Cutting a heptagonal prism into fragments: lower bounds in the attractive Hubbard model

The 14 sites have one orbital each, and the 21 bonds are 1–2–…–7, 8–9–…–14, 1–7, 1–8, 2–9, 3–10, 4–11, 5–12, 6–13, 7–14 and 8–14. The Hamiltonian is H = −t Σ hᵢⱼ + U Σ nᵢ↑nᵢ↓, where hᵢⱼ = Σσ (c†ᵢσ cⱼσ + h.c.) hops along a bond. Here t = 1 and U = −6, so energies are in units of t.

We bound E₀, the lowest energy of this finite lattice model with 14 electrons, using interacting pieces of at most six sites.

Bounds are rounded outwards (lower ones down, upper ones up). Gaps and percentages come from the printed numbers.

From above, the best determinant found gives −47.887 and a matrix-product state of bond dimension 200 gives E₀ ≤ −49.422, with a hopping energy of −12.9. For a lower bound, put xᵢ = nᵢ − 1 and qᵢ = xᵢ²/2. Since Σxᵢ = 0, the on-site terms equal −6Σqᵢ, and any multiple μΣxᵢ can be subtracted. If H is cut into pieces, E₀ is at least the sum of their lowest eigenvalues, each taken over all electron numbers N and spins S (Anderson's bound).

Start with the bonds. Each term is shared equally among those of the 21 pieces that contain it. Here μ = 0. Like pieces share a row.

piece | how many | N, S | energy ≥
−h₁₂ − 2(q₁ + q₂) | 21 | 2, 0 | −3.2361

So E₀ ≥ −21×3.2361 = −67.9581.

The next table tunes the shares, then adds a free-electron piece that spans the whole graph (its minimum is −Σ|one-electron levels|), and then lets overlapping pieces trade terms Sᵢ·Sⱼ, xᵢxⱼ and longer hops that cancel in the sum. Each entry has its own tuned μ.

pieces | how many | sites in each | equal | tuned | free piece | trades | gap/hopping energy | seconds
bonds | 21 | 2 | −67.96 | −67.96 | −59.07 | −59.07 | 75% | 0.2
stars (a site and its neighbours) | 14 | 4 | −55.57 | −52.94 | −52.94 | −52.94 | 27% | 0.2
connected triples | 42 | 3 | −58.66 | −57.14 | −55.95 | −55.92 | 50% | 0.3
squares | 7 | 4 | −56.32 | −56.32 | −55.57 | −55.49 | 47% | 0.1
connected sets of four | 77 | 4 | −57.32 | −52.93 | −52.93 | −52.44 | 23% | 1.3
fused squares (joined in pairs where they share a bond) | 7 | 6 | −52.59 | −51.39 | −51.39 | −51.23 | 14% | 2.5
bonds with all their neighbours | 21 | 6 | −53.24 | −51.38 | −51.38 | −50.97 | 12% | 12

For the bonds with all their neighbours, the three steps remove 49%, 0% and 11% of the equal shares' gap.

Here is a whole certificate on the fused squares, with the shares from the column “trades” rounded. Here μ = −0.11. Copies are images under the symmetries of H. A piece's slack is its mean in the symmetry-averaged trial state less its bound.

piece | copies | N, S | energy ≥ | slack
−0.48(h₁₂ + h₂₃ + h₈₉ + h₉,₁₀) + 0.04(h₁₃ + h₈,₁₀) − 0.13(h₁₈ + h₃,₁₀) − 0.01(h₁₉ + h₂₈ + h₂,₁₀ + h₃₉) − 0.05(h₁,₁₀ + h₃₈) − 0.74h₂₉ − 0.43(q₁ + q₃ + q₈ + q₁₀) − 5.14(q₂ + q₉) + 0.03(x₁ + x₂ + x₃ + x₈ + x₉ + x₁₀) − 0.03(x₁x₈ + x₃x₁₀) + 0.06x₂x₉ − 0.22(S₁·S₈ + S₃·S₁₀) + 0.44S₂·S₉ | 7 | 6, 0 | −7.195 | 0.199
−0.04(h₁₂ + h₁₃ + h₁₆ + h₁₇ + h₂₃ + h₂₄ + h₂₇ + h₃₄ + h₃₅ + h₄₅ + h₄₆ + h₅₆ + h₅₇ + h₆₇ + h₈₉ + h₈,₁₀ + h₈,₁₃ + h₈,₁₄ + h₉,₁₀ + h₉,₁₁ + h₉,₁₄ + h₁₀,₁₁ + h₁₀,₁₂ + h₁₁,₁₂ + h₁₁,₁₃ + h₁₂,₁₃ + h₁₂,₁₄ + h₁₃,₁₄) + 0.02(h₁₉ + h₁,₁₄ + h₂₈ + h₂,₁₀ + h₃₉ + h₃,₁₁ + h₄,₁₀ + h₄,₁₂ + h₅,₁₁ + h₅,₁₃ + h₆,₁₂ + h₆,₁₄ + h₇₈ + h₇,₁₃) + 0.05(h₁,₁₀ + h₁,₁₃ + h₂,₁₁ + h₂,₁₄ + h₃₈ + h₃,₁₂ + h₄₉ + h₄,₁₃ + h₅,₁₀ + h₅,₁₄ + h₆₈ + h₆,₁₁ + h₇₉ + h₇,₁₂) + 0.02(x₁ + x₂ + x₃ + x₄ + x₅ + x₆ + x₇ + x₈ + x₉ + x₁₀ + x₁₁ + x₁₂ + x₁₃ + x₁₄) | 1 | free | −0.937 | 0.488

So E₀ ≥ −7×7.195 − 0.937 = −51.302. The slacks of all copies add up to 1.881, which is this certificate's gap up to rounding, and 74% of that lies in the piece on {1, 2, 3, 8, 9, 10} and its images. The best entry in the table of all the cuts gives −50.97 ≤ E₀ ≤ −49.422.